Grand potential of free fermions on the corner-sharing octahedral lattice with two types of bond at T = 1

The infinite corner-sharing octahedral lattice has sites A, B and C in each cell (r₁,r₂,r₃). With a bare letter meaning cell 0, the bonds of type 1 are the translates of A–B, A–B(−1,0,0), A–B(0,0,−1), A–B(−1,0,−1), A–C, A–C(0,−1,0), A–C(0,0,−1), A–C(0,−1,−1), B–C(1,0,0) and B–C(0,−1,0); those of type 2 are the translates of B–C and B–C(1,−1,0). Spinless fermions hop with the one-particle matrix h, whose elements are −2 on type 1 and −1 on type 2, with site energies 0 on A and 2 on B, C measured from the chemical potential. With Boltzmann's constant 1, bound W = 2/3 − T ln 2 − Ω, where Ω is the grand potential per site.

Bounds are rounded outwards (lower ones down, upper ones up), and the gaps between them come from the printed numbers.

Over h's eigenvalues ε, Ω = ⟨ε⟩/2 − T⟨ln 2cosh(ε/2T)⟩. So W is the mean of g(x) = ln cosh((1/2)√x) over the spectrum of x = h². As a sum of T ln(1 + x/ν²) over Matsubara frequencies ν, g has derivatives of alternating sign. The largest absolute row sum of h is 16, so x ≤ 256.

Summing the squares in a row of hᵏ gives the diagonal of h²ᵏ.
At A, h²: 8×2² = 32; h⁴: 32² + 2×16² + 4×8² + 16×4² + 16×2² = 2112; h⁶: 8×132² + 8×40² + 15×32² + 8×26² + 8×24² + 16×16² + 36×8² + 8×2² = 184000.
At B and C, h²: 7×2² + 2×1² = 30; h⁴: 30² + 2×12² + 2×8² + 22×4² + 8×2² + 2×1² = 1702; h⁶: 4×132² + 2×108² + 2×71² + 4×40² + 36² + 4×32² + 4×28² + 4×26² + 14×24² + 10×16² + 4×14² + 2×10² + 38×8² + 8×4² + 4×2² + 2×1² = 134924.

For k = 0, 1, …, the moments mₖ = ⟨xᵏ⟩ begin 1, 92/3, 5516/3, 453848/3, 46460044/3, 1848163224, 732937098296/3. The means of (256 − x)xᵏ begin 676/3, 6012, 319416, 69725044/3, 6349281592/3, 686452257736/3.

A Gauss, Radau or Lobatto rule replaces the spectrum by a few weighted nodes with the same moments up to order K, fixing none, one or both ends of x's range as nodes. The others are the roots of a polynomial that is orthogonal under the weight which vanishes at those ends. The rule integrates a Hermite interpolant of g, whose remainder has one sign, so rules with a node at 0 give lower bounds and the others upper bounds.
K = 1: Lobatto gives (169/192) g(0) + (23/192) g(256), so W ≥ 0.875.
   Gauss gives g(92/3), so W ≤ 2.080.
K = 2: Radau gives 0.4885 g(0) + 0.5115 g(1379/23), so W ≥ 1.625.
   Radau gives 0.98262 g(4509/169) + 0.01738 g(256) ≈ 1.8623 + 0.1270, so W ≤ 1.990.
K = 3: Lobatto gives 0.4382 g(0) + 0.5578 g(53.13) + 0.004031 g(256) ≈ 0 + 1.647 + 0.029, so W ≥ 1.676.
   Gauss, from the roots of 2021x² − 213518x + 2831940, gives 0.7972 g(15.55) + 0.2028 g(90.10) ≈ 1.035 + 0.822, so W ≤ 1.857.
K = 4: Radau, from the roots of 141597x² − 22136231x + 628694945, gives 0.33434 g(0) + 0.59424 g(37.30) + 0.071415 g(119.0) ≈ 0 + 1.404 + 0.340, so W ≥ 1.744.
   Radau, from the roots of x² − 92.57x + 1052, gives 0.7398 g(13.27) + 0.2590 g(79.30) + 0.001216 g(256) ≈ 0.854 + 0.974 + 0.009, so W ≤ 1.837.

Gaps are relative to the last row's midpoint, W ≈ 1.79, and some odd K are skipped.
K | W ≥ | W ≤ | gap/W
5 | 1.755 | 1.806 | 2.8%
6 | 1.774 | 1.802 | 1.6%
7 | 1.777 | 1.793 | 0.89%
8 | 1.7827 | 1.7912 | 0.47%
10 | 1.7853 | 1.7881 | 0.16%
12 | 1.78613 | 1.78708 | 0.053%
14 | 1.78642 | 1.78675 | 0.018%
These rules and 14 exact moments took 0.5 s. The high-temperature series begins with about 3.833 − 9.576 + 52.53 − 408.1 ≈ −361.3, with growing terms. At K = 8, knowing only x ≤ 512 gives W ≤ 1.7920, and having no ceiling W ≤ 1.7926, which multiply the gap by 1.1 and 1.2.

Now reverse the hopping's sign on the bonds A–C and B–C(0,−1,0) and their translates.
At A, h²: 8×2² = 32; h⁴: 32² + 2×10² + 4×8² + 4×6² + 16×4² + 10×2² = 1920; h⁶: 156² + 2×140² + 2×124² + 2×108² + 80² + 60² + 48² + 4×32² + 18×24² + 18² + 9×16² + 3×14² + 44×8² + 12×2² = 150464.
At B, h²: 7×2² + 2×1² = 30; h⁴: 30² + 16² + 10² + 5×8² + 2×6² + 20×4² + 5×2² + 2×1² = 1990.
At C, h²: 7×2² + 2×1² = 30; h⁴: 30² + 16² + 10² + 8² + 2×6² + 20×4² + 5×2² + 2×1² = 1734.
The moments become 1, 92/3, 5644/3, 446168/3, 41372300/3, 1423860504, …, first differing at m₂. With the same K for both models, it takes K = 6 to prove that this raises Ω, by W ≤ 1.763 against the old bound, W ≥ 1.774.